The best order of 8 unequal ions in a linear harmonic trap

8 classical particles move on the x axis: 3 of kind A (charge q = 1, trap energy 0.5x² − 0.1x), 2 of kind B (charge q = 2, trap energy x² + 0.2x) and 3 of kind C (charge q = 2, trap energy x² − x). A pair at distance r adds qq′/r. Find the order in the ground state, and enclose its energy E₀.

Bounds, including the cost of other orders, are rounded outwards (lower ones down, upper ones up), and the closest rival's energy down and its slack up. Percentages come from the printed bounds.

In a fixed order each pair energy is convex in x′ − x, so it lies above its tangent at trial positions, a constant force qq′/r². The particles then decouple. With G the net force on one from the others and the linear term, minimizing kx²/2 − Gx, where k = q, gives E ≥ E_trial − Σ (kx − G)²/(2k) for that whole order. Take ABBAACCC at −3.01, −2.03, −1.04, −0.3, 0.27, 1.01, 1.96, 3.06. For each later particle, a row gives the distance, the pair energy and the force on that particle.
A₁ | 0.98, 2.04082, 2.082 | 1.97, 1.01523, 0.515 | 2.71, 0.369, 0.136 | 3.28, 0.30488, 0.093 | 4.02, 0.49751, 0.124 | 4.97, 0.40241, 0.081 | 6.07, 0.32949, 0.054
B₂ | 0.99, 4.0404, 4.081 | 1.73, 1.15607, 0.668 | 2.3, 0.86957, 0.378 | 3.04, 1.31579, 0.433 | 3.99, 1.00251, 0.251 | 5.09, 0.78585, 0.154
B₃ | 0.74, 2.7027, 3.652 | 1.31, 1.52672, 1.165 | 2.05, 1.95122, 0.952 | 3, 1.33333, 0.444 | 4.1, 0.97561, 0.238
A₄ | 0.57, 1.75439, 3.078 | 1.31, 1.52672, 1.165 | 2.26, 0.88496, 0.392 | 3.36, 0.59524, 0.177
A₅ | 0.74, 2.7027, 3.652 | 1.69, 1.18343, 0.7 | 2.79, 0.71685, 0.257
C₆ | 0.95, 4.21053, 4.432 | 2.05, 1.95122, 0.952
C₇ | 1.1, 3.63636, 3.306
particle | G | kx | slack
A₁ | −2.985 | −3.01 | 0.00031
B₂ | −4.083 | −4.06 | 0.00013
B₃ | −2.055 | −2.08 | 0.00016
A₄ | −0.256 | −0.3 | 0.00097
A₅ | 0.205 | 0.27 | 0.0021
C₆ | 1.942 | 2.02 | 0.0015
C₇ | 3.994 | 3.92 | 0.0014
C₈ | 6.138 | 6.12 | 8.1×10⁻⁵
The rows' pair energies sum to 4.95934 + 9.17019 + 8.48958 + 4.76131 + 4.60298 + 6.16175 + 3.63636, and the trap adds 17.69930. The minimum for ABBAACCC is therefore in [59.4741, 59.4809].

trial for ABBAACCC | lower | upper | gap/E₀
equal spacing 0.9 from −3.15, matched to the equilibrium | 49 | 62 | 22%
equilibrium rounded to 0.1 | 58.4 | 59.6 | 2.0%
equilibrium rounded to 0.01 | 59.4741 | 59.4809 | 0.011%
equilibrium rounded to 0.001 | 59.48022 | 59.48035 | 0.00022%

The closest rival, BBAAACCC, taken at −2.664, −1.574, −0.817, −0.259, 0.294, 1.026, 1.978, 3.075, has the unbalanced forces −0.0002, 0.001, −0.005, 0.012, −0.009, −0.0002, −0.003, 0.004, so it can't go below its energy less its slack, 59.5235 − 0.0002 = 59.5233. Certifying all 560 orders at their equilibria, in interval arithmetic, took 1.1 s. The table has the lowest 14 and the highest two.
rank | order | spacings | E, at least
1 | ABBAACCC | 0.98, 0.99, 0.74, 0.57, 0.74, 0.96, 1.10 | 59.48033
2 | BBAAACCC | 1.09, 0.76, 0.56, 0.55, 0.73, 0.95, 1.10 | 59.5235
3 | BABAACCC | 0.89, 0.78, 0.73, 0.56, 0.74, 0.95, 1.10 | 59.5570
4 | ABABACCC | 0.97, 0.80, 0.74, 0.74, 0.75, 0.96, 1.10 | 59.582
5 | AABBACCC | 0.77, 0.83, 0.94, 0.75, 0.76, 0.96, 1.10 | 59.631
6 | BAABACCC | 0.87, 0.61, 0.73, 0.74, 0.75, 0.96, 1.10 | 59.691
7 | ABBACACC | 0.98, 1.00, 0.75, 0.74, 0.72, 0.78, 1.09 | 59.804
8 | ABAABCCC | 0.97, 0.79, 0.58, 0.72, 0.95, 0.97, 1.11 | 59.813
9 | AABABCCC | 0.76, 0.82, 0.76, 0.73, 0.95, 0.97, 1.11 | 59.828
10 | BBAACACC | 1.09, 0.76, 0.57, 0.73, 0.71, 0.77, 1.09 | 59.830
11 | BABACACC | 0.89, 0.78, 0.75, 0.74, 0.72, 0.77, 1.09 | 59.877
12 | BAAABCCC | 0.87, 0.60, 0.57, 0.71, 0.94, 0.97, 1.10 | 59.931
13 | ABABCACC | 0.97, 0.80, 0.75, 0.94, 0.73, 0.78, 1.10 | 59.947
14 | AAABBCCC | 0.75, 0.64, 0.76, 0.92, 0.96, 0.97, 1.11 | 59.958
559 | CCCAABAB | 1.04, 0.88, 0.65, 0.51, 0.66, 0.74, 0.82 | 70.95
560 | CCCAAABB | 1.04, 0.88, 0.64, 0.50, 0.51, 0.68, 1.02 | 71.35
The first equilibrium's energy is at most 59.48034. So 59.48033 ≤ E₀ ≤ 59.48034, and the ground state is ABBAACCC. Any other order costs at least 0.043 more, about 0.072% of E₀.